Ground state of 19 particles with the logarithmic repulsion −ln r on an open cylinder

19 identical classical particles lie on the cylinder ρ = 1, 0 ≤ z ≤ 2 (ρ is the distance from the z axis). Each of the 171 pairs adds v = −ln r, with r the straight-line distance. Enclose the lowest energy E₀ over all configurations.

Bounds are rounded outwards (lower ones down, upper ones up). Gaps come from the printed bounds, and shares of the gap are rounded so that they add up.

The tangent in r² at r = 2.05 gives v ≥ −0.21784 − 0.11898r² (rounded outwards). All points lie in a ball of squared radius 2, so Σ_pairs r² ≤ 722, and E₀ ≥ −123.2. A regular 19-gon at ρ = 1 has the distances 0.329, 0.649, 0.952, 1.228, 1.471, 1.674, 1.832, 1.939, 1.993. Unrounded, they give v = 1.11, 0.432, 0.0493, −0.206, −0.386, −0.515, −0.605, −0.662, −0.690, so E₀ ≤ −27.9.

The best of 600 numerical descents (point group C1), with its particles grouped by place on the meridian, and with distances and energies from the unrounded positions:
particles | ρ | z | azimuths φ (°) | nearest r | Σv within
10 | 1 | 0 | 0 36 72 108 144 180 216 252 288 324 | 0.618 | −11.5129
9 | 1 | 2 | 7 47 87 127 167 207 247 287 327 | 0.684 | −9.8875
Pairs between rows add −79.3236. The total, verified and rounded up, gives E₀ ≤ −100.7240.

Let K(x, x′) = Σ_m K_m(s, s′) cos m(φ − φ′), s being the place on the meridian. If each K_m is a positive semidefinite form in a few functions of s, then Σ_ij K, with i = j included, is a sum of squares. Subtracting it and sharing the one-body terms among the pairs gives E₀ ≥ 171 min [v − 2K(x, x′) + W(x) + W(x′)] with W = −K(x, x)/18. With functions adapted to the trial configuration above, a semidefinite program picks K at sampled positions, and the minimum is then bounded rigorously on small cells that cover all positions. Its dual, the relaxed optimum, is a pair distribution that no configuration need have. The table gives its (uncertified) particle count and mean z in zones cut midway between the rows above. Gaps are relative to 19a|v′(a)| = 19.0, with a = 0.618 the median nearest distance.
functions for m = 0, 1, … | relaxed optimum | lower bound | gap | seconds
3 2 2 | 9.47 at 0.02, 9.53 at 1.98 | −105.79 | 27% | 5.5
4 3 3 2 1 | 9.5 at ≈0, 9.5 at 2 | −102.98 | 12% | 5.8
6 5 4 4 3 3 1 | 9.5 at ≈0, 9.5 at 2 | −101.276 | 2.9% | 6.5
8 7 7 6 6 5 4 4 2 | 9.5 at ≈0, 9.5 at 2 | −100.932 | 1.1% | 6.6
10 9 9 9 8 8 8 7 6 5 4 3 1 | 9.5 at ≈0, 9.5 at 2 | −100.9291 | 1.1% | 7.5

A harmonic costs nothing on a thin ring where its own sum vanishes. On the trial's largest row, the unrounded angles give Σ_ij cos m(φ − φ′) = 0, 0, 0, 0, 0, 0, 0, 0, 0, 100, 0, 0 for m = 1 to 12. Of the best kernel's gap of 0.2051 (with shares from unrounded values), 95% is the trial's Σ_ij K, led by m = 0 (95%). Passing from sampled positions to whole cells loses under 1%, and the rest is pairs above the minimum.

The number n of particles with z < 1 is 10 in the trial and 9.5 in the best kernel's relaxed optimum. Once n is fixed, pairs with two, one or no particles there can have separate minima. For n = 10 a new kernel gives 45 × (−0.5433593) + 90 × (−0.593328) + 36 × (−0.6354182) ≥ −100.7258. One more kernel is made for n = 0 to 9 together and one for n = 11 to 19 together (20 s in all), and each n takes the best bound from any kernel, the earlier ones included:
n | E, at least
0 to 7 | −99.1105
8 | −99.9050
9 | −100.7257
10 | −100.7258
11 | −99.2590
12 | −97.5368
13 to 19 | −96.0500
Bounds above −100.7240 rule out all but n = 9 and 10 for a ground state. In all, −100.7258 ≤ E₀ ≤ −100.7240, a gap of 0.0095% against the tangent's 118%.